Is Seidl's plan optimal for three particles with a Lorentzian repulsion?

On a continuous line, the unit cells from x = 0 to 7 have constant densities ρ = A 0.55, B 0.9, C 0.55, D 0.4, E 0.25, F 0.2, G 0.15. Pairs at distance d repel with w = 12.25/(d² + 12.25). V is the least mean repulsion of any plan, a joint distribution of the 3 positions with density ρ.

Bounds on V are rounded outwards (lower ones down, upper ones up), and percentages come from the printed numbers. Numbers after “at least” are rounded down, and those after “within” up, as is the constant κ.

With ∫xρ = 7.6 and ∫x²ρ = 28.20, the mean d² of a pair is at most (28.20 − 57.76/3) ≈ 8.95, which would need a fixed centre of mass. As w is falling and convex in d², V ≥ 1.733.

The running totals of ρ are 0.55, 1.45, 2, 2.4, 2.65, 2.85, 3. Seidl's plan puts particles where they reach t, t + 1 and t + 2, for t uniform in (0, 1), moving linearly through
t | positions | repulsion, at the unrounded positions
0 | 0, 1.5, 3 | 2.266
0.4 | 0.73, 1.94, 4 | 2.169
0.45 | 0.82, 2, 4.2 | 2.132
0.55 | 1, 2.18, 4.6 | 2.060
0.65 | 1.11, 2.36, 5 | 1.972
0.85 | 1.33, 2.73, 6 | 1.757
1 | 1.5, 3, 7 | 1.567
Integrating over t gives V ≤ 2.027002. The plan would be optimal if w were convex in d, but w is concave below d ≈ 2.02. The tangent at d = 3.5 stays under w down to 0, and using it on that stretch makes w convex and gives V ≥ 1.935212. The two differ because neighbours come within 1.19.

A plan on cell centres becomes a continuous one, with the same distances, when all particles slide together across their cells. This one gives V ≤ 2.030:
probability | cells | d | repulsion, rounded
0.4 | ACD | 2, 3, 1 | 0.754 + 0.576 + 0.925 = 2.255
0.15 | ACG | 2, 6, 4 | 0.754 + 0.254 + 0.434 = 1.442
0.25 | BBE | 0, 3, 3 | 1.000 + 0.576 + 0.576 = 2.152
0.2 | BBF | 0, 4, 4 | 1.000 + 0.434 + 0.434 = 1.868

For a lower bound, take any plan and round each coordinate up or down at random, independently and without bias, to a mesh of spacing h. That adds a variance of h²/6 on average, so if w″ ≤ κ the repulsion rises by at most κh²/6 for each pair, or κh²/2 in all. Here w″ peaks at d² = 12.25, and κ = 0.0409 suffices. Whatever the plan, each cell's weight goes equally to its ends, giving node occupations m. So for any potential u on the nodes, the rounded plan costs at least the mesh bound, Σmu + min(repulsion − Σu), minimized over all their configurations. For h = 1, with an optimal u rounded:
x = 0, 1, 2, 3, 4, 5, 6, 7: m = 0.275, 0.725, 0.725, 0.475, 0.325, 0.225, 0.175, 0.075; u = 0.559, 0.873, 1.053, 1.025, 0.786, 0.465, 0.218, 0
Rounded down, Σmu is 2.4351 and the minimum is −0.4572, with particles at 1, 2 and 4.

Finer meshes, with upper bounds from sliding plans across cells of side h (the best of which stands for V in gap/V), give
h | nodes | mesh bound | κh²/2, rounded up | V ≥ | V ≤ | gap/V | time
1 | 8 | 1.977 | 0.021 | 1.956 | 2.030 | 3.7% | 0.01 s
1/2 | 15 | 2.0011 | 0.0052 | 1.9959 | 2.0136 | 0.88% | 0.01 s
1/4 | 29 | 2.0058 | 0.0013 | 2.0045 | 2.0088 | 0.21% | 0.02 s
1/8 | 57 | 2.00685 | 0.00032 | 2.00653 | 2.00764 | 0.055% | 0.05 s
1/16 | 113 | 2.007157 | 0.000080 | 2.007077 | 2.007348 | 0.014% | 0.2 s
1/32 | 225 | 2.007227 | 0.000020 | 2.007207 | 2.007276 | 0.0034% | 2 s

In the finest mesh plan, particles come as close as 0.031, and the centre of mass has variance 0.21, against 0.44 in Seidl's. A particle's mean distance to its nearest neighbour, by its cell, is (uncertified)
cell | A | B | C | D | E | F | G
Seidl's plan | 1.31 | 1.34 | 1.31 | 1.78 | 2.36 | 2.95 | 3.64
mesh plan | 1.82 | 0.67 | 1.04 | 1.04 | 2.75 | 3.68 | 4.00

The best of these bounds are 2.007207 ≤ V ≤ 2.007276, so Seidl's plan is too high by at least 0.98%. Changing the range in w = s/(d² + s), and taking the better of the mesh h = 1/16 and the bounds from Seidl's plan:
s | V ≥ | V ≤ | Seidl's plan | which is
1 | 0.6034 | 0.6035 | 0.6035 | optimal, as the tangent at d = 1 leaves w unchanged at all its distances
4 | 1.353318 | 1.353697 | 1.354533 | too high by at least 0.061%
30.25 | 2.4287 | 2.4290 | 2.4613 | too high by at least 1.3%
110.25 | 2.7945 | 2.7946 | 2.8146 | too high by at least 0.71%